Raising a lower bound with T1 and T2 operators, a few at a time: 7 electrons in 6 orbitals of the radical N=C1[CH]CC1 with its C2–C5 bond stretched to 1.70 Å

The radical C₄H₆N (SMILES N=C1[CH]CC1, with its heavy atoms numbered from the left), with its C2–C5 bond stretched from 1.53 to 1.70 Å. Bond lengths in Å: N–C2 1.27; C2–C3 1.40. We keep 7 electrons in 6 atom-centred combinations of ROHF/6-31G orbitals of the doublet, and freeze the other 30. They are 1 = sp(C2→C5), 2 = sp(C5→C2), 3 = sp(N), 4 = p(N), 5 = p(C2), 6 = p(C3).

Let a_p and b_p remove an up and a down electron from orbital p, and E_pq = a_p†a_q + b_p†b_q. Then H = Σ h_pq E_pq + ½ Σ (pq|rs) (E_pq E_rs − δ_qr E_ps) is defined by these rounded integrals, with h_pq = h_qp and (pq|rs) = (qp|rs) = (rs|pq). Any others are set to zero. That can drop small repulsion integrals, apart from their mean field, which we add to h. With that and the rounding, this H is only a model of the active space. Energies are in millihartree.
h11 = −2686, h22 = −2022, h33 = −2864, h44 = −2750, h55 = −2555, h66 = −1766, h12 = −315, h13 = 101, h23 = −15, h45 = −112, h46 = −14, h56 = −107
(11|11) = 781, (11|22) = 435, (11|33) = 301, (11|44) = 332, (11|55) = 611, (11|66) = 300, (22|22) = 722, (22|33) = 192, (22|44) = 210, (22|55) = 335, (22|66) = 239, (33|33) = 770, (33|44) = 631, (33|55) = 317, (33|66) = 197, (44|44) = 702, (44|55) = 353, (44|66) = 200, (55|55) = 641, (55|66) = 313, (66|66) = 565
(12|12) = 12, (13|13) = 3, (14|14) = 2, (15|15) = 64, (25|25) = 2, (34|34) = 72, (35|35) = 2, (45|45) = 6, (56|56) = 4
(11|12) = 10, (11|13) = 14, (11|23) = −5, (11|45) = −17, (11|46) = 4, (11|56) = −11, (22|12) = 5, (22|13) = 9, (22|23) = −9, (22|45) = −7, (33|12) = −6, (33|23) = −5, (33|45) = −16, (33|46) = 12, (33|56) = −5, (44|12) = −5, (44|13) = −4, (44|23) = −4, (44|45) = −13, (44|46) = 13, (44|56) = −8, (55|12) = −3, (55|13) = 7, (55|23) = −4, (55|45) = −12, (55|46) = 4, (55|56) = −8, (66|13) = 6, (66|45) = −6, (66|46) = 7, (66|56) = −5
(13|45) = −2, (14|15) = −5, (14|34) = −5, (15|16) = −3, (15|25) = 3, (15|34) = 2, (24|34) = 2, (34|35) = −5, (34|36) = 2

E₀ is the lowest energy of this finite-basis H for 7 electrons with total spin 1/2. ⟨H⟩ is linear in the moments γ_pq = ⟨E_pq⟩ and Γ(pq|rs) = ⟨E_pq E_rs⟩ − δ_qr γ_ps, the spin-free one- and two-electron reduced density matrices (RDMs). As H is real, we can take the state to be real, with γ_pq = γ_qp and Γ(pq|rs) = Γ(rs|pq) = Γ(qp|sr). Minimizing ⟨H⟩ over all values of the moments that meet a chosen set of necessary conditions is a semidefinite program, and gives a lower bound (the variational 2-RDM method, or bootstrap).

Our operators are the excitations E_pq, the triplet excitations M_pq = √6 b_p†a_q, the singlet pairs S_pq = b_q a_p + b_p a_q, the triplet pairs T_pq = √6 a_q a_p, the hole pairs S† and T†, and c_p = √2 a_p and c†. The square roots only clear fractions. Averaging a state over all directions of its spin leaves γ and Γ unchanged, so we always do so, for trial states too. Then γ and Γ determine the averages of our operators' products, through ⟨a_p†a_q⟩ = γ_pq/2, ⟨a_p†b_r†b_s a_q⟩ = [2Γ(pq|rs) + Γ(ps|rq)]/6 and ⟨a_p†a_r†a_s a_q⟩ = [Γ(pq|rs) − Γ(ps|rq)]/6, and the same with a and b exchanged.

The N-representability conditions that we impose are:
- Sum rules, two for the number of electrons and one for the total spin: Σ γ_pp = 7, Σ_r Γ(pq|rr) = 6γ_pq and Σ Γ(pq|qp) = −12.
- The square O†O has ⟨O†O⟩ ≥ 0 for every real combination O of the operators in a chosen basis, so that their moment matrix ⟨A†B⟩ is positive semidefinite. It has a block for each type of operator, and the constant 1 counts as type E. Complete blocks give the P (S, T), Q (S†, T†) and G (E, M) conditions.

For a cubic operator O, the three-body terms cancel in the anticommutator {O†, O} = O†O + OO†, which we take as its square. So ⟨{O†, O}⟩ ≥ 0 is one more condition on the same moments (Erdahl). Cubic operators in the basis get blocks of their own, with entries ⟨{A†, B}⟩. The blocks Ec and Ma hold the products E_pq c_r (spin 1/2) and M_pq a_r (spin 3/2), and if complete they give the T2 condition. Sc and Ta hold S_pq c_r (spin 1/2) and T_pq a_r (spin 3/2), and give T1. Not all are independent, as S_pq c_r + S_qr c_p + S_rp c_q = 0. As in the T2′ condition, block Ec can also take linear operators L′ and L″, through ⟨(O + L′)†(O + L′) + (O + L″)(O + L″)†⟩ ≥ 0. We still write this as ⟨{O†, O}⟩, counting L′ and L″ among O's terms and marking them, as in c1′ and c1″.

This H is small enough to diagonalize, so we do that first. To make a trial state, we take the main kets of the exact lowest state, and optimize and round their amplitudes. This trial state, which we don't normalize, gives an upper bound. In its kets, pq creates the singlet pair a_p†b_q† + a_q†b_p†, pp creates a_p†b_p†, and a lone p creates a_p†.
ψ = 200|12 33 45 6⟩ + 187|12 33 44 6⟩ + 159|11 33 44 6⟩ + 155|22 33 45 6⟩ + 150|11 33 45 6⟩ + 138|22 33 44 6⟩ + 131|12 33 55 6⟩ − 125|12 33 55 4⟩ − 115|22 33 55 4⟩ + 113|22 33 55 6⟩ − 100|12 33 56 4⟩ + 95|11 33 55 6⟩ − 93|12 33 66 4⟩ − 87|11 33 55 4⟩ + 87|12 33 44 5⟩ − 84|11 33 66 4⟩ − 78|22 33 56 4⟩ − 75|11 33 56 4⟩ + 71|22 33 44 5⟩ − 65|22 33 66 4⟩ + 64|11 23 44 6⟩ + 64|11 33 44 5⟩ − 51|13 22 44 6⟩ + 43|11 23 45 6⟩ − 40|13 22 45 6⟩ − 39|12 33 66 5⟩ − 32|11 33 66 5⟩ − 29|22 33 66 5⟩ + 27|11 23 44 5⟩ − 26|11 23 55 4⟩ + 26|13 22 55 4⟩ − 25|13 22 44 5⟩ − 22|11 23 66 4⟩ + 21|11 23 55 6⟩ − 21|11 23 56 4⟩ − 20|13 22 55 6⟩ + 18|13 22 56 4⟩ + 16|13 22 66 4⟩ + 13|15 24 33 6⟩ + 11|11 22 44 6⟩ − 11|12 44 55 6⟩ − 11|22 44 55 6⟩ − 9|33 44 55 6⟩ − 8|11 44 55 6⟩ − 7|15 26 33 4⟩ + 6|11 22 45 6⟩ − 6|11 23 66 5⟩ + 5|11 22 44 5⟩ + 5|13 22 66 5⟩ − 5|23 44 55 6⟩ − 4|11 22 55 4⟩ − 4|15 22 34 6⟩ + 4|15 33 44 2⟩ + 4|33 55 66 4⟩ − 3|11 22 56 4⟩ + 3|12 44 66 5⟩ + 2|11 22 55 6⟩
Its energy is U ≈ −11090.795, and its correlation energy, counted from the determinant of its most occupied natural orbitals, is 63. The orbitals hold 1.03, 1.03, 1.94, 1.12, 0.94 and 0.94 electrons. By the gap we mean U minus the lower bound, and by a gain or loss a rise or fall of the lower bound. We also use E₀ to judge our progress and decide when to stop.

We start with every linear and quadratic operator in the basis. The bound is then −11100.71.

At each step we look for single operators or small groups that would rule out the current minimizer, and shortlist them, mainly by cheap estimates that use ψ. We try each candidate by solving again, and keep the one that raises the bound most per operator. Those that we show or work through are picked afterwards: the winner, and a sample that favours large gains and violations. Choices are made before rounding, and ties or very near ties are broken arbitrarily. Gains, losses and computed bounds follow from the rounded gaps, so a very small gain or loss shows as zero. Moments, matrix entries, weights and other diagnostics are each rounded from unrounded values, so they can disagree in the last digits, or show as zero when small. Numbers are computed in floating point unless they are called proved. Proved bounds are rounded outwards, and the windows between them come from the printed numbers, as do percentages. By the minimizer we mean the optimal moments, taken near their analytic centre if they aren't unique.

The dual solution is a certificate: it writes ⟨H⟩ as the bound plus nonnegative terms, such as weighted squares. A term's slack is its value in ψ, so the slacks add up to the gap and show where the bound, or ψ, falls short. In a tight certificate, an operator's square can therefore have a large weight only if the operator nearly annihilates ψ. A certificate's split into squares isn't unique, so squares that we quote in different places can come from different splits. If a square averages to −v at the minimizer, forcing it up to zero should raise the bound by about kv²/2, where k is its stiffness. A new operator often gains more than that, since it allows other squares too. One extra solve gives the stiffness of every square: 1/k = gᵀ(∇²Φ)⁻¹g, where g is the gradient of that average with respect to the independent moments, and Φ = −μ Σ log det is the interior-point solver's barrier, summed over the blocks and scalar inequalities, at the central path's point with μ = gap/200.

Step 1. The gap is 9.91. We try 13 candidates, and show 5.
Slack in each block or other part of the certificate, leaving out any that rounds to zero: E 4.9, M 2.3, S 0.7, S† 1.6, T† 0.4.
(a) The minimizer has Γ(56|65) = 0.04 (0.00 in ψ; coefficient 4 in ⟨H⟩, counting every term with this moment) and γ44 = 1.130 (1.122 in ψ). For A = T45a6,
⟨{A†, A}⟩ = 6 − 3γ44 − 3γ55 − 3γ66 + Γ(44|55) + Γ(44|66) − Γ(45|54) − Γ(46|64) + Γ(55|66) − Γ(56|65) = −0.034
So O = A has ⟨{O†, O}⟩ = −0.034, against 0.0057 in ψ.
Adding T45a6 would give the enlarged matrix the lowest eigenvalue −0.034, whose eigenvector's square has stiffness 1400, which suggests a gain of 0.81. It gains 1.02.
(b) The minimizer has Γ(45|56) = 0.364 (0.334 in ψ; coefficient 0 in ⟨H⟩) and γ44 = 1.130 (1.122 in ψ). For A = S66c5, B = S44c5 and C = S56c4,
⟨{A†, A}⟩ = 8 − 4γ55 − 8γ66 + 4Γ(55|66) + 4Γ(66|66) = 0.180
⟨{A†, B}⟩ = 4Γ(46|46) = −0.123, ⟨{B†, B}⟩ = 8 − 8γ44 − 4γ55 + 4Γ(44|44) + 4Γ(44|55) = 0.19
⟨{A†, C}⟩ = 2γ46 + 2Γ(45|56) − 2Γ(46|66) = 0.509, ⟨{B†, C}⟩ = 2γ46 − 2Γ(44|46) − 2Γ(45|56) − 2Γ(46|55) = −0.505, ⟨{C†, C}⟩ = 4 − 2γ44 − 2γ55 − 2γ66 + Γ(44|55) + Γ(44|66) + 2Γ(55|66) + 2Γ(56|65) = 1.46
So O = A − 0.8B − 0.6C has ⟨{O†, O}⟩ = −0.072, against 0.0081 in ψ.
Adding S44c5, S56c4 and S66c5 would give eigenvalue −0.035 and stiffness 670, so we expect 0.41. They gain 0.49, though none of them helps alone.
(c) The minimizer has Γ(56|65) = 0.04 (0.00 in ψ; coefficient 4 in ⟨H⟩) and Γ(45|56) = 0.364 (0.334 in ψ; coefficient 0 in ⟨H⟩). For A = M55a6, B = M44a6 and C = M64a6,
⟨{A†, A}⟩ = 3γ55 − 3Γ(55|55) − Γ(55|66) − 2Γ(56|65) = 1.098
⟨{A†, B}⟩ = −Γ(44|55) − 2Γ(45|54) = −1.559, ⟨{B†, B}⟩ = 3γ44 − 3Γ(44|44) − Γ(44|66) − 2Γ(46|64) = 2.66
⟨{A†, C}⟩ = −2Γ(45|56) − Γ(46|55) = −0.555, ⟨{B†, C}⟩ = 3γ46 − 3Γ(44|46) − 3Γ(46|66) = −0.46, ⟨{C†, C}⟩ = 3γ66 − Γ(44|66) − 2Γ(46|64) − 3Γ(66|66) = 3.05
So O = A + 0.6B + 0.3C has ⟨{O†, O}⟩ = −0.039, against 0.072 in ψ.
Adding M44a6, M55a6 and M64a6 would give eigenvalue −0.031 and stiffness 690, so we expect 0.33. They gain 0.39, though none of them helps alone.
Gains from other candidates: S55c6, S56c4 and S66c5 → 0.81; T12a3 → 0.13.
We keep T45a6, which takes three electrons from p(N), p(C2) and p(C3).

Step 2. The gap is 8.89. We try 35 candidates, and show 5.
The off-diagonal moments that lower the minimizer's energy most, relative to ψ, are γ13 = −0.247 (−0.236 in ψ; coefficient 202 in ⟨H⟩), Γ(15|51) = −0.536 (−0.503 in ψ; coefficient 64 in ⟨H⟩), γ56 = 0.492 (0.486 in ψ; coefficient −214 in ⟨H⟩) and Γ(15|15) = −0.024 (−0.007 in ψ; coefficient 64 in ⟨H⟩).
Gains from some candidates: M44a5, M54a6 and M65a6 → 0.30; S44c5, S46c5, S56c4 and S66c5 → 0.57; S44c5, S56c4 and S66c5 → 0.39; T12a3 → 0.14; T12a4, T13a6 and T23a5 → 0.12.
A larger group can help where its members can't. So when progress is slow, we may also add many of a block's operators at once, and repeatedly drop those that the certificate needs least. Of the groups along the way that are small enough for one step (never over 14) and keep over 15% of the gain that the pruning starts with, we take the one that gains most per operator. Blocks that are hardly violated or lack fewer than four operators are left out. A dash means that the operators added gain too little to be worth pruning, or that pruning left no such group. In blocks Ec, Ma and Sc the pruning starts from only 64 of the missing operators.
block | lowest eigenvalue if complete | missing operators | gain from all | group left by pruning | its gain | per operator
Ec | −0.060 | 228 | 8.50 | E11c5, E15c1, E22c5, E33c4, E44c4, E44c5, E45c4, E46c4, E54c5, E56c5, E65c6, c5′, c5″ | 1.52 | 0.12
Ma | −0.055 | 90 | 4.81 | M11a2, M11a3, M52a5 | 0.75 | 0.25
Sc | −0.056 | 90 | 6.06 | S14c2, S15c2, S15c3, S16c2, S16c3, S24c1, S25c1, S26c1, S34c2, S36c1 | 0.92 | 0.092
Ta | −0.018 | 19 | 0.66 | T12a3, T12a4, T12a6, T13a6, T23a4, T23a5 | 0.55 | 0.092
We keep M11a2, M11a3 and M52a5.

Step 3. The gap is 8.14. We try 48 candidates, and show 7.
Terms with most slack, taking at most one from each block: the square of E66 − 0.57 E44 + 0.44 E55 − 1.69 + … with weight 158 has 1.5; the square of M11a2 − 0.22 M11a3 + 0.08 M52a5 with weight 95 has 0.8.
Gains from some candidates: M44a5, M44a6, M54a5 and M64a6 → 0.08; M44a5, M54a6 and M65a6 → 0.33; S44c5, S46c5, S56c4 and S66c5 → 0.63; S44c5, S56c4 and S66c5 → 0.43; T12a4 and T13a4 → 0.04; T12a4 and T13a5 → 0.03; T12a4, T13a6 and T23a5 → 0.05.
We again add many operators at once and prune them. In blocks Ec, Ma and Sc the pruning starts from only 64 of the missing operators.
block | lowest eigenvalue if complete | missing operators | gain from all | group left by pruning | its gain | per operator
Ec | −0.066 | 228 | 7.75 | – | – | –
Ma | −0.058 | 87 | 4.06 | M44a5, M44a6, M45a6, M54a5, M54a6, M55a6, M64a6, M65a6 | 1.07 | 0.13
Sc | −0.064 | 90 | 5.31 | S11c2, S11c3, S22c1, S24c6, S26c4, S33c1, S45c2, S46c1, S55c1, S55c3, S56c2, S56c3, S66c1, S66c3 | 1.52 | 0.11
Ta | −0.018 | 19 | 0.34 | – | – | –
We keep S44c5, S46c5, S56c4 and S66c5.

Step 4. The gap is 7.51. We try 30 candidates, and show 8.
(a) The minimizer has Γ(13|31) = −0.922 (−0.939 in ψ; coefficient 3 in ⟨H⟩) and Γ(11|22) = 0.707 (0.698 in ψ). For A = M12a3 and B = M11a3,
⟨{A†, A}⟩ = 3γ11 − 2Γ(11|22) − 2Γ(11|33) − Γ(12|21) − Γ(13|31) + Γ(22|33) − Γ(23|32) = 1.100
⟨{A†, B}⟩ = −3Γ(11|12) + Γ(12|33) − Γ(13|32) = 1.384, ⟨{B†, B}⟩ = 3γ11 − 3Γ(11|11) − Γ(11|33) − 2Γ(13|31) = 1.723
So O = A − 0.8B has ⟨{O†, O}⟩ = −0.012, against 0.012 in ψ.
Adding M12a3 would give eigenvalue −0.0076 and stiffness 1600, so we expect 0.05. It gains 0.05.
(b) The minimizer has γ44 = 1.136 (1.122 in ψ) and Γ(13|45) = −0.27 (−0.22 in ψ; coefficient −4 in ⟨H⟩). For A = T12a4, B = T23a5 and C = T13a6,
⟨{A†, A}⟩ = 6 − 3γ11 − 3γ22 − 3γ44 + Γ(11|22) + Γ(11|44) − Γ(12|21) − Γ(14|41) + Γ(22|44) − Γ(24|42) = 0.146
⟨{A†, B}⟩ = −Γ(13|45) + Γ(15|43) = 0.381, ⟨{B†, B}⟩ = 6 − 3γ22 − 3γ33 − 3γ55 + Γ(22|33) + Γ(22|55) − Γ(23|32) − Γ(25|52) + Γ(33|55) − Γ(35|53) = 1.347
⟨{A†, C}⟩ = Γ(23|46) − Γ(26|43) = −0.009, ⟨{B†, C}⟩ = Γ(12|65) − Γ(15|62) = 0.740, ⟨{C†, C}⟩ = 6 − 3γ11 − 3γ33 − 3γ66 + Γ(11|33) + Γ(11|66) − Γ(13|31) − Γ(16|61) + Γ(33|66) − Γ(36|63) = 1.34
So O = A − 0.4B + 0.2C has ⟨{O†, O}⟩ = −0.012, against 0.015 in ψ.
Adding T12a4, T13a6 and T23a5 would give eigenvalue −0.018 and stiffness 940, so we expect 0.15. They gain 0.10, and separately they gain 0.01, 0.00 and 0.01.
(c) The minimizer has Γ(45|56) = 0.356 (0.334 in ψ; coefficient 0 in ⟨H⟩) and γ55 = 0.944 (0.940 in ψ). For A = S66c5, B = S56c4 and C = S55c6,
⟨{A†, A}⟩ = 8 − 4γ55 − 8γ66 + 4Γ(55|66) + 4Γ(66|66) = 0.196
⟨{A†, B}⟩ = 2γ46 + 2Γ(45|56) − 2Γ(46|66) = 0.487, ⟨{B†, B}⟩ = 4 − 2γ44 − 2γ55 − 2γ66 + Γ(44|55) + Γ(44|66) + 2Γ(55|66) + 2Γ(56|65) = 1.40
⟨{A†, C}⟩ = 4γ56 − 4Γ(55|56) − 4Γ(56|66) = 0.253, ⟨{B†, C}⟩ = 2γ45 − 2Γ(45|55) + 2Γ(46|65) = 0.19, ⟨{C†, C}⟩ = 8 − 8γ55 − 4γ66 + 4Γ(55|55) + 4Γ(55|66) = 0.98
So O = A − 0.3B − 0.2C has ⟨{O†, O}⟩ = −0.0094, against 0.0043 in ψ.
Adding S55c6 would give eigenvalue −0.016 and stiffness 1800, so we expect 0.23. It gains 0.33.
Gains from other candidates: M41a5 → 0.10; M43a5 → 0.15; M53a5 → 0.07; S23c5 → 0.02; S66c4 → 0.21.
We keep S55c6, which takes three electrons from p(C2) and p(C3). The new certificate has S55c6 in the square of S66c5 + 0.5 S46c5 − 0.49 S56c4 − 0.15 S55c6 + …, with weight 24.

Step 5. The gap is 7.18. We try 48 candidates, and show 10.
Slack by part: E 3.0, M 0.9, S 0.5, S† 1.2, T† 0.4, Ma 0.8, Sc 0.1, Ta 0.3.
(a) The minimizer has Γ(11|33) = 1.937 (1.954 in ψ) and Γ(13|31) = −0.923 (−0.939 in ψ; coefficient 3 in ⟨H⟩). For A = T12a3,
⟨{A†, A}⟩ = 6 − 3γ11 − 3γ22 − 3γ33 + Γ(11|22) + Γ(11|33) − Γ(12|21) − Γ(13|31) + Γ(22|33) − Γ(23|32) = −0.0020
So O = A has ⟨{O†, O}⟩ = −0.0020, against 0.0027 in ψ.
Adding T12a3 would give eigenvalue −0.0020 and stiffness 2800, so we expect 0.01. It gains 0.01.
(b) The minimizer has Γ(15|51) = −0.54 (−0.50 in ψ; coefficient 64 in ⟨H⟩) and Γ(12|33) = 1.842 (1.853 in ψ; coefficient −12 in ⟨H⟩). For A = M11a2, B = M31a3, C = M11a3 and D = M52a5,
⟨{A†, A}⟩ = 3γ11 − 3Γ(11|11) − Γ(11|22) − 2Γ(12|21) = 0.0962
⟨{A†, B}⟩ = −Γ(12|33) − 2Γ(13|32) = 0.1066, ⟨{B†, B}⟩ = 3γ33 − Γ(11|33) − 2Γ(13|31) − 3Γ(33|33) = 0.132
⟨{A†, C}⟩ = −Γ(11|23) − 2Γ(12|31) = 0.379, ⟨{B†, C}⟩ = 3γ13 − 3Γ(11|13) − 3Γ(13|33) = 0.435, ⟨{C†, C}⟩ = 3γ11 − 3Γ(11|11) − Γ(11|33) − 2Γ(13|31) = 1.72
⟨{A†, D}⟩ = Γ(11|55) + 2Γ(15|51) = −0.152, ⟨{B†, D}⟩ = 0, ⟨{C†, D}⟩ = 0, ⟨{D†, D}⟩ = 3γ55 − Γ(22|55) − 2Γ(25|52) − 3Γ(55|55) = 1.78
So O = A − 0.4B − 0.1C + 0.1D has ⟨{O†, O}⟩ = −0.0044, against 0.010 in ψ.
Adding M31a3 would give eigenvalue −0.0045 and stiffness 9300, so we expect 0.09. It gains 0.18.
(c) The minimizer has Γ(13|31) = −0.923 (−0.939 in ψ; coefficient 3 in ⟨H⟩) and Γ(11|22) = 0.706 (0.698 in ψ). For A = M12a3 and B = M11a3,
⟨{A†, A}⟩ = 3γ11 − 2Γ(11|22) − 2Γ(11|33) − Γ(12|21) − Γ(13|31) + Γ(22|33) − Γ(23|32) = 1.101
⟨{A†, B}⟩ = −3Γ(11|12) + Γ(12|33) − Γ(13|32) = 1.3841, ⟨{B†, B}⟩ = 3γ11 − 3Γ(11|11) − Γ(11|33) − 2Γ(13|31) = 1.725
So O = A − 0.8B has ⟨{O†, O}⟩ = −0.010, against 0.012 in ψ.
Adding M12a3 would give eigenvalue −0.0068 and stiffness 2000, so we expect 0.05. It gains 0.07.
Gains from other candidates: M22a3 → 0.03; M42a6 → 0.03; M43a5 → 0.13; M53a5 → 0.07; S11c2, S11c3 and S55c2 → 0.23; S55c4 → 0.12; T12a4, T13a6 and T23a5 → 0.08.
We keep M31a3, which takes two electrons from sp(C2→C5) and sp(N) and puts one into sp(N). The new certificate has M31a3 in the square of M11a2 − 0.18 M11a3 − 0.17 M31a3 + 0.08 M52a5, with weight 94.

Step 6. The gap is 7.00. We try 48 candidates, and show 12.
(a) The minimizer has γ55 = 0.947 (0.940 in ψ) and γ44 = 1.131 (1.122 in ψ). For A = S55c4, B = S46c5 and C = S55c6,
⟨{A†, A}⟩ = 8 − 4γ44 − 8γ55 + 4Γ(44|55) + 4Γ(55|55) = 0.459
⟨{A†, B}⟩ = 2γ56 − 2Γ(44|56) − 2Γ(45|64) − 2Γ(55|56) = 0.042, ⟨{B†, B}⟩ = 4 − 2γ44 − 2γ55 − 2γ66 + Γ(44|55) + 2Γ(44|66) + 2Γ(46|64) + Γ(55|66) = 0.089
⟨{A†, C}⟩ = −4γ46 + 4Γ(46|55) = −0.625, ⟨{B†, C}⟩ = 2γ45 − 2Γ(45|55) − 2Γ(45|66) − 2Γ(46|65) = 0.067, ⟨{C†, C}⟩ = 8 − 8γ55 − 4γ66 + 4Γ(55|55) + 4Γ(55|66) = 0.983
So O = A − 0.9B + 0.7C has ⟨{O†, O}⟩ = −0.022, against 0.016 in ψ.
Adding S55c4 would give eigenvalue −0.014 and stiffness 760, so we expect 0.07. It gains 0.12.
(b) The minimizer has Γ(13|31) = −0.921 (−0.939 in ψ; coefficient 3 in ⟨H⟩) and Γ(23|32) = −0.921 (−0.939 in ψ; coefficient 0 in ⟨H⟩). For A = M12a3, B = M11a3, C = M31a2 and D = M53a5,
⟨{A†, A}⟩ = 3γ11 − 2Γ(11|22) − 2Γ(11|33) − Γ(12|21) − Γ(13|31) + Γ(22|33) − Γ(23|32) = 1.096
⟨{A†, B}⟩ = −3Γ(11|12) + Γ(12|33) − Γ(13|32) = 1.381, ⟨{B†, B}⟩ = 3γ11 − 3Γ(11|11) − Γ(11|33) − 2Γ(13|31) = 1.723
⟨{A†, C}⟩ = 3Γ(13|13) = 0.048, ⟨{B†, C}⟩ = −3Γ(13|23) = 0.051, ⟨{C†, C}⟩ = 3γ33 + Γ(11|22) − 2Γ(11|33) − Γ(12|21) − Γ(13|31) − 2Γ(22|33) − Γ(23|32) = −0.002
⟨{A†, D}⟩ = Γ(12|55) + 2Γ(15|52) = 0.00, ⟨{B†, D}⟩ = Γ(11|55) + 2Γ(15|51) = −0.15, ⟨{C†, D}⟩ = 0, ⟨{D†, D}⟩ = 3γ55 − Γ(33|55) − 2Γ(35|53) − 3Γ(55|55) = 1.91
So O = A − 0.8B − 0.7C − 0.1D has ⟨{O†, O}⟩ = −0.027, against 0.020 in ψ.
Adding M12a3, M31a2 and M53a5 would give eigenvalue −0.015 and stiffness 3100, so we expect 0.35. They gain 0.48, and separately they gain 0.05, 0.07 and 0.05.
Gains from other candidates: M12a3 → 0.05; M12a3 and M53a5 → 0.18; M22a3 → 0.13; M32a3 → 0.11; M41a5 → 0.13; M42a6 → 0.04; S12c6 → 0.05; S44c6 → 0.03; T12a3 → 0.07; T12a4, T13a6 and T23a5 → 0.07.
We keep M12a3, M31a2 and M53a5.

Step 7. The gap is 6.52. We try 48 candidates, and show 7.
(a) The minimizer has Γ(13|31) = −0.928 (−0.939 in ψ; coefficient 3 in ⟨H⟩) and γ12 = 0.935 (0.942 in ψ; coefficient −630 in ⟨H⟩). For A = M21a3, B = M31a2, C = M11a3 and D = M53a5,
⟨{A†, A}⟩ = 3γ22 − 2Γ(11|22) + Γ(11|33) − Γ(12|21) − Γ(13|31) − 2Γ(22|33) − Γ(23|32) = 1.0452
⟨{A†, B}⟩ = −3Γ(23|23) = −0.0458, ⟨{B†, B}⟩ = 3γ33 + Γ(11|22) − 2Γ(11|33) − Γ(12|21) − Γ(13|31) − 2Γ(22|33) − Γ(23|32) = 0.006
⟨{A†, C}⟩ = 3γ12 − 3Γ(11|12) − 2Γ(12|33) − Γ(13|32) = −1.3413, ⟨{B†, C}⟩ = −3Γ(13|23) = 0.0478, ⟨{C†, C}⟩ = 3γ11 − 3Γ(11|11) − Γ(11|33) − 2Γ(13|31) = 1.732
⟨{A†, D}⟩ = Γ(12|55) + 2Γ(15|52) = −0.001, ⟨{B†, D}⟩ = 0, ⟨{C†, D}⟩ = Γ(11|55) + 2Γ(15|51) = −0.16, ⟨{D†, D}⟩ = 3γ55 − Γ(33|55) − 2Γ(35|53) − 3Γ(55|55) = 1.91
So O = A + 0.8B + 0.75C + 0.06D has ⟨{O†, O}⟩ = −0.012, against 0.012 in ψ.
Adding M21a3 would give eigenvalue −0.0090 and stiffness 2100, so we expect 0.09. It gains 0.19.
(b) The minimizer has γ55 = 0.947 (0.940 in ψ) and Γ(45|64) = −0.327 (−0.314 in ψ; coefficient 0 in ⟨H⟩). For A = S55c4, B = S46c5 and C = S55c6,
⟨{A†, A}⟩ = 8 − 4γ44 − 8γ55 + 4Γ(44|55) + 4Γ(55|55) = 0.466
⟨{A†, B}⟩ = 2γ56 − 2Γ(44|56) − 2Γ(45|64) − 2Γ(55|56) = 0.042, ⟨{B†, B}⟩ = 4 − 2γ44 − 2γ55 − 2γ66 + Γ(44|55) + 2Γ(44|66) + 2Γ(46|64) + Γ(55|66) = 0.090
⟨{A†, C}⟩ = −4γ46 + 4Γ(46|55) = −0.629, ⟨{B†, C}⟩ = 2γ45 − 2Γ(45|55) − 2Γ(45|66) − 2Γ(46|65) = 0.068, ⟨{C†, C}⟩ = 8 − 8γ55 − 4γ66 + 4Γ(55|55) + 4Γ(55|66) = 0.982
So O = A − 0.9B + 0.7C has ⟨{O†, O}⟩ = −0.022, against 0.016 in ψ.
Adding S55c4 would give eigenvalue −0.013 and stiffness 850, so we expect 0.07. It gains 0.12.
Gains from other candidates: M41a5 → 0.16; M51a4 and M62a4 → 0.20; T12a4, T13a5 and T13a6 → 0.05; T12a4, T13a6 and T23a5 → 0.06; T12a4 and T23a4 → 0.03.
We keep M21a3, which takes two electrons from sp(C2→C5) and sp(N) and puts one into sp(C5→C2).

Step 8. The gap is 6.33. We try 48 candidates, and show 7.
(a) The minimizer has γ55 = 0.948 (0.940 in ψ) and Γ(45|64) = −0.326 (−0.314 in ψ; coefficient 0 in ⟨H⟩). For A = S55c4, B = S46c5 and C = S55c6,
⟨{A†, A}⟩ = 8 − 4γ44 − 8γ55 + 4Γ(44|55) + 4Γ(55|55) = 0.466
⟨{A†, B}⟩ = 2γ56 − 2Γ(44|56) − 2Γ(45|64) − 2Γ(55|56) = 0.041, ⟨{B†, B}⟩ = 4 − 2γ44 − 2γ55 − 2γ66 + Γ(44|55) + 2Γ(44|66) + 2Γ(46|64) + Γ(55|66) = 0.093
⟨{A†, C}⟩ = −4γ46 + 4Γ(46|55) = −0.629, ⟨{B†, C}⟩ = 2γ45 − 2Γ(45|55) − 2Γ(45|66) − 2Γ(46|65) = 0.069, ⟨{C†, C}⟩ = 8 − 8γ55 − 4γ66 + 4Γ(55|55) + 4Γ(55|66) = 0.982
So O = A − 0.9B + 0.7C has ⟨{O†, O}⟩ = −0.019, against 0.016 in ψ.
Adding S55c4 would give eigenvalue −0.013 and stiffness 880, so we expect 0.07. It gains 0.13.
(b) The minimizer has Γ(15|51) = −0.54 (−0.50 in ψ; coefficient 64 in ⟨H⟩) and Γ(12|23) = 0.394 (0.373 in ψ; coefficient 0 in ⟨H⟩). For A = M11a2, B = M12a3, C = M52a5 and D = M41a5,
⟨{A†, A}⟩ = 3γ11 − 3Γ(11|11) − Γ(11|22) − 2Γ(12|21) = 0.0970
⟨{A†, B}⟩ = 3Γ(11|13) + Γ(12|23) − Γ(13|22) = 0.2991, ⟨{B†, B}⟩ = 3γ11 − 2Γ(11|22) − 2Γ(11|33) − Γ(12|21) − Γ(13|31) + Γ(22|33) − Γ(23|32) = 1.111
⟨{A†, C}⟩ = Γ(11|55) + 2Γ(15|51) = −0.1575, ⟨{B†, C}⟩ = −Γ(13|55) − 2Γ(15|53) = −0.003, ⟨{C†, C}⟩ = 3γ55 − Γ(22|55) − 2Γ(25|52) − 3Γ(55|55) = 1.777
⟨{A†, D}⟩ = −Γ(12|54) − 2Γ(14|52) = 0.0475, ⟨{B†, D}⟩ = 0, ⟨{C†, D}⟩ = −2Γ(12|54) − Γ(14|52) = −1.040, ⟨{D†, D}⟩ = 3γ44 − 2Γ(11|44) + Γ(11|55) − Γ(14|41) − Γ(15|51) − 2Γ(44|55) − Γ(45|54) = 1.04
So O = A − 0.27B + 0.15C + 0.1D has ⟨{O†, O}⟩ = −0.0018, against 0.013 in ψ.
Adding M41a5 would give eigenvalue −0.0045 and stiffness 12000, so we expect 0.12. It gains 0.16.
Gains from other candidates: M22a3 → 0.09; M42a4 → 0.13; M51a6 → 0.03; S22c5 → 0.04; T12a4, T13a6 and T23a5 → 0.04.
We keep M41a5, which takes two electrons from sp(C2→C5) and p(C2) and puts one into p(N).

Step 9. The gap is 6.17. We try 49 candidates, and show 6.
Off the diagonal, the energy is lowered most by Γ(15|51) = −0.54 (−0.50 in ψ; coefficient 64 in ⟨H⟩), γ56 = 0.497 (0.486 in ψ; coefficient −214 in ⟨H⟩) and γ13 = −0.246 (−0.236 in ψ; coefficient 202 in ⟨H⟩).
add | lowest eigenvector of the enlarged matrix | eigenvalue −v | eigenvector's square in ψ | k | kv²/2 | gain
M42a6 | 0.9 M11a2 − 0.3 M31a3 − 0.2 M12a3 − 0.05 M42a6 + … | −0.0028 | 0.0091 | 11000 | 0.04 | 0.07
M42a6, M51a4, M51a6 | 0.8 M11a2 + 0.3 M52a5 − 0.2 M31a3 − 0.2 M51a6 + … | −0.012 | 0.016 | 2900 | 0.21 | 0.39
M51a4, M61a5, M62a4 | 0.8 M11a2 + 0.3 M52a5 + 0.3 M31a2 + 0.2 M61a5 + … | −0.014 | 0.017 | 2200 | 0.22 | 0.41
S11c5, S25c1, S55c4 | 0.7 S55c4 − 0.4 S46c5 + 0.4 S55c6 + 0.3 S44c5 + … | −0.019 | 0.010 | 1200 | 0.22 | 0.33
S66c4 | 0.7 S66c5 + 0.5 S66c4 + 0.4 S46c5 − 0.3 S56c4 + … | −0.0068 | 0.0049 | 800 | 0.02 | 0.04
T12a4, T23a5 | T45a6 + 0.2 T12a4 − 0.06 T23a5 | −0.0020 | 0.0072 | 4800 | 0.01 | 0.02
We keep M51a4, M61a5 and M62a4.

Step 10. The gap is 5.76. We try 48 candidates, and show 6.
Terms with most slack: the square of E11 + 0.66 E22 + 0.49 E66 − 2.32 + … with weight 272 has 0.7; the square of M11a2 − 0.31 M31a3 − 0.29 M11a3 + 0.19 M52a5 + … with weight 73 has 0.5.
Gains from some candidates: M51a6 → 0.10; M62a6 → 0.10; S55c4 → 0.15; T12a4, T13a6 and T23a5 → 0.07; T12a4 and T23a4 → 0.05; T12a4, T23a5 and T23a6 → 0.07.
We again add many operators at once and prune them. In blocks Ec, Ma and Sc the pruning starts from only 64 of the missing operators.
block | lowest eigenvalue if complete | missing operators | gain from all | group left by pruning | its gain | per operator
Ec | −0.054 | 228 | 5.37 | E11c3, E13c1, E22c1, E33c1, E44c1, E44c2, E51c5, E55c1, E55c2, E66c1, E66c2, c2′, c1″, c2″ | 0.32 | 0.023
Ma | −0.045 | 78 | 2.18 | M44a5, M44a6, M54a5, M55a6, M64a5, M64a6 | 0.55 | 0.092
Sc | −0.045 | 85 | 2.99 | S11c2, S11c3, S33c1, S55c2, S55c4, S56c2, S56c3, S66c1, S66c3 | 0.55 | 0.061
Ta | −0.020 | 19 | 0.19 | – | – | –
We keep S55c4, which takes three electrons from p(N) and p(C2).

Step 11. The gap is 5.61. We try 48 candidates, and show 8.
add | eigenvector | −v | in ψ | k | kv²/2 | gain
M51a6 | 0.8 M11a2 − 0.3 M31a3 + 0.3 M52a5 − 0.1 M51a6 + … | −0.0040 | 0.0089 | 8200 | 0.07 | 0.13
S12c5 | 0.7 S55c4 + 0.4 S55c6 + 0.4 S66c5 + 0.05 S12c5 + … | −0.0054 | 0.011 | 5100 | 0.07 | 0.10
S24c1, S25c1, S35c1 | 0.7 S55c4 + 0.4 S55c6 + 0.4 S66c5 + 0.3 S44c5 + … | −0.010 | 0.013 | 2600 | 0.13 | 0.19
S25c1 | 0.7 S55c4 + 0.4 S55c6 + 0.4 S66c5 − 0.1 S25c1 + … | −0.0062 | 0.011 | 4400 | 0.08 | 0.11
S33c4 | 0.6 S55c4 + 0.5 S44c5 − 0.4 S46c5 + 0.04 S33c4 + … | −0.0056 | 0.0064 | 3300 | 0.05 | 0.09
S33c5 | 0.7 S55c4 − 0.4 S46c5 + 0.4 S44c5 + 0.04 S33c5 + … | −0.0045 | 0.0060 | 4400 | 0.04 | 0.08
T12a4, T13a6, T23a5 | 0.7 T45a6 + 0.6 T12a4 − 0.2 T23a5 + 0.1 T13a6 | −0.016 | 0.0077 | 620 | 0.08 | 0.06
T12a4, T23a5, T23a6 | 0.7 T45a6 + 0.6 T12a4 − 0.2 T23a5 + 0.1 T23a6 | −0.015 | 0.0075 | 620 | 0.07 | 0.05
We keep M51a6, which takes two electrons from sp(C2→C5) and p(C3) and puts one into p(C2).

Step 12. The gap is 5.48. We try 48 candidates, and show 9.
add | eigenvector | −v | in ψ | k | kv²/2 | gain
M42a6 | 0.9 M11a2 + 0.3 M52a5 − 0.2 M31a3 − 0.09 M42a6 + … | −0.0039 | 0.0081 | 10000 | 0.08 | 0.15
M44a5, M54a6, M65a6 | 0.8 M44a5 + 0.5 M54a6 + 0.4 M65a6 | −0.017 | 0.013 | 780 | 0.11 | 0.11
S11c6 | 0.6 S66c5 + 0.6 S55c4 + 0.3 S55c6 + 0.03 S11c6 + … | −0.0013 | 0.0068 | 13000 | 0.01 | 0.04
S12c5 | 0.7 S55c4 + 0.4 S55c6 + 0.4 S66c5 + 0.05 S12c5 + … | −0.0055 | 0.011 | 5200 | 0.08 | 0.11
S12c6 | 0.9 S66c5 − 0.4 S56c4 + 0.2 S55c4 + 0.03 S12c6 + … | −0.0026 | 0.0049 | 15000 | 0.05 | 0.08
S33c4 | 0.6 S55c4 + 0.5 S44c5 − 0.4 S46c5 + 0.04 S33c4 + … | −0.0060 | 0.0065 | 3300 | 0.06 | 0.11
T12a4, T12a6 | T45a6 + 0.05 T12a4 − 0.05 T12a6 | −0.00064 | 0.0060 | 33000 | 0.01 | 0.03
T12a4, T13a6, T23a5 | 0.7 T45a6 + 0.6 T12a4 − 0.3 T23a5 + 0.1 T13a6 | −0.016 | 0.0081 | 550 | 0.07 | 0.04
T13a6, T23a6 | T45a6 − 0.08 T23a6 + 0.08 T13a6 | −0.00062 | 0.0060 | 21000 | <0.01 | 0.01
We keep M42a6, which takes two electrons from sp(C5→C2) and p(C3) and puts one into p(N).

Step 13. The gap is 5.33. We try 48 candidates, and show 7.
Slack by part: E 2.1, M 0.5, S 0.3, S† 1.1, T† 0.2, Ma 0.6, Sc 0.2, Ta 0.3.
add | eigenvector | −v | in ψ | k | kv²/2 | gain
M21a2, M32a3, M42a5 | 0.7 M21a2 − 0.5 M31a2 − 0.4 M21a3 + 0.2 M32a3 + … | −0.0065 | 0.0068 | 2000 | 0.04 | 0.07
M44a5, M54a6, M65a6 | 0.8 M44a5 + 0.5 M54a6 + 0.4 M65a6 | −0.018 | 0.013 | 760 | 0.12 | 0.11
S33c4 | 0.6 S55c4 + 0.5 S44c5 − 0.4 S46c5 + 0.04 S33c4 + … | −0.0063 | 0.0066 | 3300 | 0.07 | 0.12
S12c5 | 0.7 S55c4 + 0.4 S55c6 + 0.4 S66c5 + 0.05 S12c5 + … | −0.0057 | 0.011 | 5100 | 0.08 | 0.12
S15c2 | 0.7 S55c4 + 0.4 S55c6 − 0.3 S46c5 − 0.1 S15c2 + … | −0.0052 | 0.011 | 5300 | 0.07 | 0.10
S25c1 | 0.7 S55c4 + 0.4 S55c6 + 0.4 S66c5 − 0.09 S25c1 + … | −0.0057 | 0.011 | 5100 | 0.08 | 0.11
T12a4, T13a6, T23a5 | 0.7 T45a6 + 0.7 T12a4 − 0.3 T23a5 + 0.1 T13a6 | −0.010 | 0.0080 | 590 | 0.03 | 0.02
We keep S33c4, which takes three electrons from sp(N) and p(N). The new certificate has S33c4 in the square of S55c4 − 0.88 S46c5 + 0.68 S44c5 + 0.05 S33c4 + …, with weight 9.0, and its cross terms with S33c4 supply −2.7 of the coefficient −10 of Γ(34|35) in ⟨H⟩.

Step 14. The gap is 5.21. We try 48 candidates, and show 9.
add | eigenvector | −v | in ψ | k | kv²/2 | gain
M44a5, M54a6, M65a6 | 0.8 M44a5 + 0.5 M54a6 + 0.4 M65a6 | −0.017 | 0.013 | 730 | 0.11 | 0.09
S11c4 | 0.7 S55c4 + 0.4 S55c6 + 0.4 S44c5 + 0.06 S11c4 + … | −0.0046 | 0.0087 | 7200 | 0.08 | 0.10
S11c5 | 0.7 S66c5 + 0.6 S55c4 + 0.3 S55c6 + 0.06 S11c5 + … | −0.0045 | 0.0078 | 6300 | 0.06 | 0.10
S12c4 | 0.6 S66c5 + 0.6 S55c4 + 0.3 S55c6 + 0.03 S12c4 + … | −0.0019 | 0.0065 | 9000 | 0.02 | 0.04
S12c5 | 0.7 S55c4 + 0.4 S55c6 + 0.3 S66c5 + 0.05 S12c5 + … | −0.0063 | 0.010 | 5400 | 0.11 | 0.12
S16c2 | 0.9 S66c5 − 0.4 S56c4 + 0.2 S55c4 − 0.06 S16c2 + … | −0.0026 | 0.0049 | 11000 | 0.04 | 0.06
S25c1 | 0.7 S55c4 + 0.4 S55c6 + 0.4 S66c5 − 0.1 S25c1 + … | −0.0062 | 0.010 | 5300 | 0.10 | 0.12
S66c4 | 0.6 S66c5 + 0.5 S46c5 + 0.4 S66c4 − 0.4 S56c4 + … | −0.0040 | 0.0047 | 1200 | 0.01 | 0.03
T12a4, T13a6, T23a5 | 0.7 T45a6 + 0.7 T12a4 − 0.3 T23a5 + 0.1 T13a6 | −0.0089 | 0.0080 | 570 | 0.02 | 0.01
We keep S12c5, which takes three electrons from sp(C2→C5), sp(C5→C2) and p(C2). The new certificate has S12c5 in the square of S55c4 + 0.65 S66c5 + 0.54 S55c6 + 0.06 S12c5 + …, with weight 13.

In tables, O combines the new operators, and perhaps some already in the basis, so that its square has a negative average at the minimizer.

Step 15, showing only what we keep:
step | gap | add | O | ⟨{O†, O}⟩ | in ψ | gain
15 | 5.09 | S11c5 | S66c5 + 0.7 S55c4 − 0.44 S56c4 + 0.3 S55c6 + 0.07 S11c5 + 0.04 S12c5 | −0.0053 | 0.014 | 0.10

Step 16. The gap is 4.99. We try 49 candidates, and show 6.
Gains from some candidates: M21a2 and M22a3 → 0.09; M21a2, M22a3 and M51a5 → 0.14; M44a5, M54a6 and M65a6 → 0.10; S22c5 → 0.05; S33c5 → 0.02; T12a4, T13a6 and T23a5 → 0.02.
We again add many operators at once and prune them. In blocks Ec, Ma and Sc the pruning starts from only 64 of the missing operators.
block | lowest eigenvalue if complete | missing operators | gain from all | group left by pruning | its gain | per operator
Ec | −0.039 | 228 | 4.60 | E12c1, E22c1, E23c2, E31c3, E33c1, E44c1, E55c1, E55c3, E66c1, E66c3, c1′, c2′, c3′, c1″ | 0.47 | 0.034
Ma | −0.036 | 76 | 1.52 | M44a6, M54a5, M54a6, M55a6, M64a5, M64a6 | 0.47 | 0.078
Sc | −0.034 | 81 | 2.24 | S11c4, S11c6, S13c4, S14c2, S14c3, S15c3, S16c2, S22c4, S22c6, S24c1, S26c1, S35c2, S36c1 | 0.50 | 0.038
Ta | −0.012 | 19 | 0.16 | T12a4, T12a5, T12a6, T13a6, T23a4, T23a5 | 0.12 | 0.020
We keep M44a6, M54a5, M54a6, M55a6, M64a5 and M64a6.

Steps 17 and 18, showing only what we keep:
step | gap | add | O | ⟨{O†, O}⟩ | in ψ | gain
17 | 4.52 | S13c5 | S55c4 + 0.6 S44c5 + 0.6 S55c6 − 0.1 S13c5 + 0.04 S12c5 + 0.03 S33c4 | −0.0028 | 0.018 | 0.05
18 | 4.47 | M22a3 | M21a3 − 0.76 M22a3 + 0.7 M31a2 + 0.04 M53a5 | −0.0036 | 0.010 | 0.07

At step 17 we also tried adding many operators at once and pruning them, but got no better small group. With 32 operators added, the bound is −11095.20 and the gap is 4.40. We stop here, after trying one more step and undoing it, because its best candidate, S11c2, S11c3, S22c3, S33c1 and S56c1, would gain 0.23, which is only 0.046 per operator. Adding many operators at once and pruning them gives no better small group.

To judge what completing one block would gain, we can add up kv²/2 over the negative eigenvectors that it would have at the last minimizer:
block | lowest eigenvalue | Σ kv²/2 | gain
Ec | −0.035 | 5.2 | 4.01
Ma | −0.017 | 0.62 | 0.95
Sc | −0.037 | 1.1 | 1.76
Ta | −0.010 | 0.05 | 0.13
Completing every cubic block would leave a gap of 0.379.

To see which of the first 17 choices still matter, we take each out of the final basis in turn:
operators | gain when added | loss if removed now
T45a6 | 1.02 | 0.00
M11a2, M11a3, M52a5 | 0.75 | 2.00
S44c5, S46c5, S56c4, S66c5 | 0.63 | 1.43
S55c6 | 0.33 | 0.51
M31a3 | 0.18 | 0.55
M12a3, M31a2, M53a5 | 0.48 | 0.91
M21a3 | 0.19 | 0.17
M41a5 | 0.16 | 0.46
M51a4, M61a5, M62a4 | 0.41 | 0.60
S55c4 | 0.15 | 0.48
M51a6 | 0.13 | 0.29
M42a6 | 0.15 | 0.15
S33c4 | 0.12 | 0.13
S12c5 | 0.12 | 0.17
S11c5 | 0.10 | 0.10
M44a6, M54a5, M54a6, M55a6, M64a5, M64a6 | 0.47 | 0.48
S13c5 | 0.05 | 0.07

Call an orbital full if it holds over 1.5 electrons in ψ, empty if under 0.5, and otherwise half-full. This is what the bound loses when a whole class of operators is taken out of the basis, leaving aside the constant and any linear operators:
block | takes electrons from | puts them into | operators | loss
Ma | half-full, half-full | half-full | 14 | 2.33
Ma | full, half-full | half-full | 5 | 2.12
Ma | half-full, half-full | full | 1 | 0.34
Ma | full, half-full | full | 1 | 0.55
Sc | half-full, half-full, half-full | – | 8 | 1.43
Sc | full, half-full, half-full | – | 1 | 0.07
Sc | full, full, half-full | – | 1 | 0.13
Ta | half-full, half-full, half-full | – | 1 | 0.00

A cheaper search takes the candidate with the highest score per operator at each step, without trying the others. Let −v be the lowest eigenvalue that the candidate's block would have at the minimizer, and s the average in ψ of that eigenvector's square. To offset the factors √6, we divide the violations in blocks Ma and Ta by 1.5 before comparing them. From the same start, each score picks up to 13 operators, and stops sooner if it finds no candidate that fits. These are its picks, and the gap after each:
By the violation v: T45a6 → 8.89; S44c5, S46c5, S56c4 and S66c5 → 8.32; S55c6 → 8.01; S55c4 → 7.90; S16c2, S16c3, S26c1 and S36c1 → 7.42; S11c5 → 7.30; S44c6 → 7.23.
By the relative violation v/(v + s): T45a6 → 8.89; T12a3 → 8.75; S44c5, S56c4 and S66c5 → 8.46; S46c5 → 8.30; S55c6 → 8.00; S55c4 → 7.89; M31a2 → 7.83; M32a3 → 7.72; S44c6 → 7.67; S66c4 → 7.62; S33c4 → 7.55.
By their product v²/(v + s): T45a6 → 8.89; S44c5, S46c5, S56c4 and S66c5 → 8.32; S55c6 → 8.01; S55c4 → 7.90; S16c2, S16c3, S26c1 and S36c1 → 7.42; S44c6 → 7.36; S66c4 → 7.31.
By the estimate kv²/2, capped at gap × v/(v + s): T45a6 → 8.89; S55c4, S56c4 and S66c5 → 8.38; S46c5 and S55c6 → 8.00; M21a3, M22a3 and M31a2 → 7.59; M11a2 and M52a5 → 7.09; M31a3 → 6.85; M11a3 → 6.66.
The search above, which also added many operators at once and pruned them, left 6.52 after 13 operators.

The sum-of-squares certificate for the conditions that we chose, rounded to rational numbers and verified in exact arithmetic, proves E₀ ≥ −11095.20. These are some of its main squares:
weight | operator | slack
78 | M11a2 − 0.38 M31a3 − 0.28 M11a3 + 0.25 M52a5 + … | 0.43
28 | S66c5 − 0.47 S56c4 − 0.29 S44c5 + 0.22 S55c4 + … | 0.13
20 | M31a2 − 0.71 M12a3 + 0.61 M11a3 + 0.45 M21a3 + … | 0.13
18 | S55c4 + 0.61 S55c6 + 0.51 S44c5 − 0.15 S46c5 + … | 0.24
14 | M54a5 + 0.83 M55a6 + 0.75 M44a6 + 0.56 M64a6 + … | 0.32
2.2 | M21a3 − 0.99 M22a3 − 0.88 M11a3 + 0.79 M12a3 + … | 0.06
To see why S66c5 and S56c4 go together, note that S66c5|12 33 66 5⟩ = −2 S56c4|12 33 45 6⟩. These kets have amplitudes −39 and 200 in ψ, so they cancel in S66c5 − 0.39 S56c4. Its square averages to 0.030 in ψ, against 0.17 for S66c5 alone.
Note that M12a3|22 33 45 6⟩ = M11a3|12 33 45 6⟩. These kets have amplitudes 155 and 200 in ψ, so they cancel in M12a3 − 0.78 M11a3. Its square averages to 0.012 in ψ, against 1.1 for M12a3 alone.
Note that M21a3|11 33 45 6⟩ = M22a3|12 33 45 6⟩. These kets have amplitudes 150 and 200 in ψ, so they cancel in M21a3 − 0.75 M22a3. Its square averages to 0.013 in ψ, against 1.1 for M21a3 alone.

With the trial state, we have proved −11095.20 ≤ E₀ ≤ −11090.79, a window of 4.41, or 7.0% of ψ's correlation energy. Our earlier diagonalization gave E₀ ≈ −11090.99, so the lower bound is off by 4.21 and the upper by 0.20.